Zero-point energy of ²⁰⁵Tl¹⁹F from local energies

The ¹Σ⁺ state of ²⁰⁵Tl¹⁹F, not rotating, is modelled in cm⁻¹ on the whole line by

H = −2.181 d²/dx² + V, V = 26230y² − 1400y³ + 2300y⁴, y = 1 − e⁻ˣ < 1.

Here x = 1.5(r − 2.099) for a bond length r in Å, and the reduced mass 17.387 u gives the kinetic coefficient K = 2.181. V was fitted to CCSD(T)/def2-TZVPP energies from 1.89 to 2.48 Å (rms error 2 cm⁻¹ about its unrounded minimum) and made to keep a single well outside that range; the rounded numbers define H.

Enclose the lowest eigenvalue E₀, and test the spectroscopic formulas for ²⁰⁵Tl¹⁹F against it. All claims are about this model, not about experiment.

Bounds, including any figure marked "at least", are rounded outwards (lower ones down, upper ones up). Slacks and percentages come from the printed numbers.

Expanding, V = 26230(x² − 1.053x³ + 0.7511x⁴ + …). Perturbation theory then gives levels Y₀₀ + ωₑ(v + ½) − ωₑxₑ(v + ½)², with ωₑ = 2√(2.181·26230) = 478.362331, ωₑxₑ = 2.080399 and Dunham's constant Y₀₀ = 0.084908.

A Morse curve D(y − η)² has levels (2v + 1)√(KD)(1 − η) − K(v + ½)². With D = 26016.9 and η = 0, V minus that curve is about 213.1y² − 1400y³ + 2300y⁴, which is at least 0 (lowest at y = 0.000). So

E₀ ≥ √(2.181·26016.9) − 2.181/4 ≥ 237.66.

For A = d/dx + W(y), H = K A†A + U with U = V − KW² + K(1 − y)dW/dy, so E₀ ≥ min U. A linear W repeats the Morse comparison. A term wy² in W would cancel the −1400y³ at w ≈ −2.93, and keeps U bounded below for |w| < √(2300/2.181) = 32.5. Take

W = −0.5266 + 109.72y − 2.91y²,
U ≈ 238.6945 + 0.0373y − 19.91y² − 7.278y³ + 2282y⁴.

U has minima 238.6507 at y = −0.065 and 238.6514 at y = 0.067, so E₀ ≥ 238.650. That removes 91% of the Morse bound's slack. It is still 0.095 under the best upper bound below, 238.7452520. In an uncertified grid solution the discarded K⟨A†A⟩ accounts for 0.00011 cm⁻¹, and the rest is the mean of U above the bound.

From above, take φ = exp(−109.26x − 109.8e⁻ˣ). Integrating by parts, 219.6⟨yⁿ⁺¹⟩ = (1.08 − n)⟨yⁿ⟩ + n⟨yⁿ⁻¹⟩, so ⟨y⟩ = 0.004918, ⟨y²⟩ = 0.00455552570, ⟨y³⟩ = 2.5706×10⁻⁵ and ⟨y⁴⟩ = 6.20092×10⁻⁵. The kinetic energy is 2.181·109.26/2, and

E₀ ≤ ⟨H⟩ ≈ 119.148030 + 119.491439 − 0.035988 + 0.142621, at most 238.74611.

The local energy Hφ/φ ≈ 238.838 + 19.16y − 64.22y² − 1400y³ + 2300y⁴ has variance σ² = 1.3074. Also V ≥ 26000y², which puts E₁ above 709.4. Temple's inequality, E₀ ≥ ⟨H⟩ − σ²/(E₁ − ⟨H⟩), then lowers ⟨H⟩ by 1.3074/(709.4 − 238.74611) ≈ 0.002778, to E₀ ≥ 238.74332.

Now multiply φ by a polynomial F(y). Any positive ψ gives Barta's bound E₀ ≥ min Hψ/ψ, which is the factorization with W = −ψ′/ψ; a linear program chooses F for it. Temple's bound uses the F of lowest energy (Ritz's). Each slack is the distance below 238.7452520, relative to the anharmonic shift |E₀ − ωₑ/2| = 0.436.

degree ≤ | Barta | slack | Temple | slack | Ritz (upper) | time
0 | 200.48 | 8780% | 238.74332 | 0.44% | 238.74611 | 200 ms
2 | 237.00 | 400% | 238.7433 | 0.45% | 238.74609 | 400 ms
4 | 238.673 | 17% | 238.7452514 | 0.00014% | 238.7452521 | 600 ms
6 | 238.74487 | 0.088% | 238.7452519 | 2.3×10⁻⁵% | 238.7452520 | 1.4 s
8 | 238.745231 | 0.0048% | 238.7452519 | 2.3×10⁻⁵% | 238.7452520 | 1.2 s

Barta's certificate for degree ≤ 4 is F = 1 − 0.01341y + 0.031y² + 0.996y³ + 0.46y⁴. Its local energy dips to 2150 at y = −1.456, 238.6733 at y = −0.066 and 238.6732 at y = 0.064, while φ has an rms width of 0.067 in y. Sturm's theorem shows that neither F nor (H − 238.673)(Fφ)/φ has a root with y ≤ 1.

Barta's bound passes Temple's for φ alone at degree 6. For ²⁰⁵Tl¹⁹F the best enclosure is 238.7452519 ≤ E₀ ≤ 238.7452520 cm⁻¹. Hence ωₑ/2 = 239.181 is too high by at least 0.43, ωₑ/2 − ωₑxₑ/4 = 238.6611 is too low by at least 0.084 and ωₑ/2 − ωₑxₑ/4 + Y₀₀ = 238.745974 is too high by at least 0.00072.

Gaps and ratios use the printed bounds unless stated. Intermediate decimals and uncertified values are each rounded from full precision. The final lower bound is the table's at degree 6, and the worked certificates are lower rungs.